Anticommutation bounds for the XY model on a tube of 3 stacked squares

With Pauli matrices X, Y, Z on 12 sites, H is the sum of
3XᵢXⱼ + YᵢYⱼ on i–j = 1–2, 1–4, 1–5, 2–3, 2–6, 3–4, 3–7, 4–8, 5–6, 5–8, 5–9, 6–7, 6–10, 7–8, 7–11, 8–12, 9–10, 9–12, 10–11, 11–12
Bound its lowest eigenvalue E₀.

Bounds, including those on the stars' eigenvalues, are rounded outwards (lower ones down, upper ones up). Percentages come from the printed bounds.

The 40 terms alone give E₀ ≥ −20×3 − 20×1 = −80. If strings P anticommute in pairs, (Σ cP)² = Σ c². Split H into such groups, and add up their minima:
  3X₁X₂ + Y₂Y₆ ≥ −√10
  Y₁Y₂ + 3X₂X₃ ≥ −√10
  3X₁X₄ + Y₄Y₈ ≥ −√10
  Y₁Y₄ + 3X₃X₄ ≥ −√10
  3X₁X₅ + Y₅Y₉ ≥ −√10
  Y₁Y₅ + 3X₅X₆ ≥ −√10
  Y₂Y₃ + 3X₂X₆ ≥ −√10
  Y₃Y₄ + 3X₃X₇ ≥ −√10
  Y₃Y₇ + 3X₇X₈ ≥ −√10
  3X₄X₈ + Y₅Y₈ ≥ −√10
  Y₅Y₆ + 3X₆X₇ ≥ −√10
  3X₅X₈ + Y₇Y₈ ≥ −√10
  3X₅X₉ + Y₉Y₁₂ ≥ −√10
  Y₆Y₇ + 3X₇X₁₁ ≥ −√10
  3X₆X₁₀ + Y₉Y₁₀ ≥ −√10
  Y₆Y₁₀ + 3X₁₀X₁₁ ≥ −√10
  Y₇Y₁₁ + 3X₁₁X₁₂ ≥ −√10
  3X₈X₁₂ + Y₁₁Y₁₂ ≥ −√10
  Y₈Y₁₂ + 3X₉X₁₂ ≥ −√10
  3X₉X₁₀ + Y₁₀Y₁₁ ≥ −√10
So E₀ ≥ −20×√10 ≥ −63.246.

Or split H into stars, each with half of each of one site's bonds. Their lowest eigenvalues are at least −4.646 for {1,2,3,4,9,10,11,12} and −6.114 for {5,6,7,8}, so E₀ ≥ −61.624.

From above, take a stabilizer state with X₁X₂ = X₁X₄ = X₁X₅ = X₂X₃ = X₂X₆ = X₃X₇ = X₄X₈ = X₅X₉ = X₆X₁₀ = X₇X₁₁ = X₈X₁₂ = −1. Then X₃X₄ = X₁X₂·X₁X₄·X₂X₃ = −1, X₅X₆ = X₁X₂·X₁X₅·X₂X₆ = −1, X₅X₈ = X₁X₄·X₁X₅·X₄X₈ = −1, X₆X₇ = X₂X₃·X₂X₆·X₃X₇ = −1, X₇X₈ = X₁X₂·X₁X₄·X₂X₃·X₃X₇·X₄X₈ = −1, X₉X₁₀ = X₁X₂·X₁X₅·X₂X₆·X₅X₉·X₆X₁₀ = −1, X₉X₁₂ = X₁X₄·X₁X₅·X₄X₈·X₅X₉·X₈X₁₂ = −1, X₁₀X₁₁ = X₂X₃·X₂X₆·X₃X₇·X₆X₁₀·X₇X₁₁ = −1 and X₁₁X₁₂ = X₁X₂·X₁X₄·X₂X₃·X₃X₇·X₄X₈·X₇X₁₁·X₈X₁₂ = −1. The other 20 terms average 0, as each anticommutes with one of these (Y₁Y₂ with X₁X₄, Y₁Y₄ with X₁X₂, Y₁Y₅ with X₁X₂, Y₂Y₃ with X₁X₂, Y₂Y₆ with X₁X₂, Y₃Y₄ with X₁X₄, Y₃Y₇ with X₂X₃, Y₄Y₈ with X₁X₄, …). So E₀ ≤ −20×3 = −60.

A Lanczos vector on 4096 states certifies E₀ ≤ −60.72465. Relative to that upper bound, the groups are 4.2% off, the stars 1.5% and the stabilizer state 1.2%. A moment bound minimizes ⟨H⟩ requiring only ⟨O†O⟩ ≥ 0, for O in the span of 1 and:
  the 36 single Paulis (30 moments after symmetry): no gain over −80
  the 40 terms, knowing only which anticommute (Lovász): E₀ ≥ −63.246, 4.2% off
  the terms, with their true products (70 moments): E₀ ≥ −63.246, 4.2% off
  + all strings on a site or bond (267 moments, 0.3 s): E₀ ≥ −60.923, 0.33% off
  + products of touching terms (606 moments, 4 s): E₀ ≥ −60.7310, 0.010% off
  + products of any two terms (2344 moments, 450 s): E₀ ≥ −60.7248, <0.001% off

Uncertified means of each type of term:
term | Lovász | last relaxation | a ground state
XX | −0.949 | −0.987 | −0.987
YY | −0.316 | −0.074 | −0.074